An entropy bound for a polygonal well

A particle in the plane has H = −∇² + N (ħ²/2m = 1), where N = max[−3x, −3y, 3x − 3y, 6x + y, x + 2y, 2y − x]. Enclose its lowest energy E₀.

Bounds are rounded outwards (lower ones down, upper ones up). Percentage gaps come from the rounded numbers as printed.

Cut the polygon N ≤ 1 into triangles from the origin. The polygon's sides are
  −3x = 1 from (−1/3, 1/3) to (−1/3, −1/3): area 1/9, |∇N|² = 9
  −3y = 1 from (−1/3, −1/3) to (0, −1/3): area 1/18, |∇N|² = 9
  3x − 3y = 1 from (0, −1/3) to (4/21, −1/7): area 2/63, |∇N|² = 18
  6x + y = 1 from (4/21, −1/7) to (1/11, 5/11): area 23/462, |∇N|² = 37
  x + 2y = 1 from (1/11, 5/11) to (0, 1/2): area 1/44, |∇N|² = 5
  2y − x = 1 from (0, 1/2) to (−1/3, 1/3): area 1/12, |∇N|² = 5
So its area is A = 1/9 + 1/18 + 2/63 + 23/462 + 1/44 + 1/12 = 491/1386, and |∇N|² has the mean μ = (1 + 1/2 + 4/7 + 851/462 + 5/44 + 5/12)/(491/1386) = 6159/491.

The logarithmic Sobolev inequality and Gibbs's principle give βE₀ ≥ 2 + ln(πβ/Z) for every β > 0, where Z = ∫exp(−βN) = 2A/β². The best β makes the right side 3. The logarithmic Sobolev bound is E₀ ≥ 3(π/(2eA))^(1/3) = 3(693π/(491e))^(1/3) > 3.53.

The state exp(−aN²/2) has the energy μa + √(π/(4a)). The best width of the trial state gives E₀ ≤ 3(πμ/16)^(1/3) = 3(6159π/7856)^(1/3) < 4.06.

So 3.53 ≤ E₀ ≤ 4.06, a gap of 13% of the upper bound. A grid gives about 3.71 (uncertified).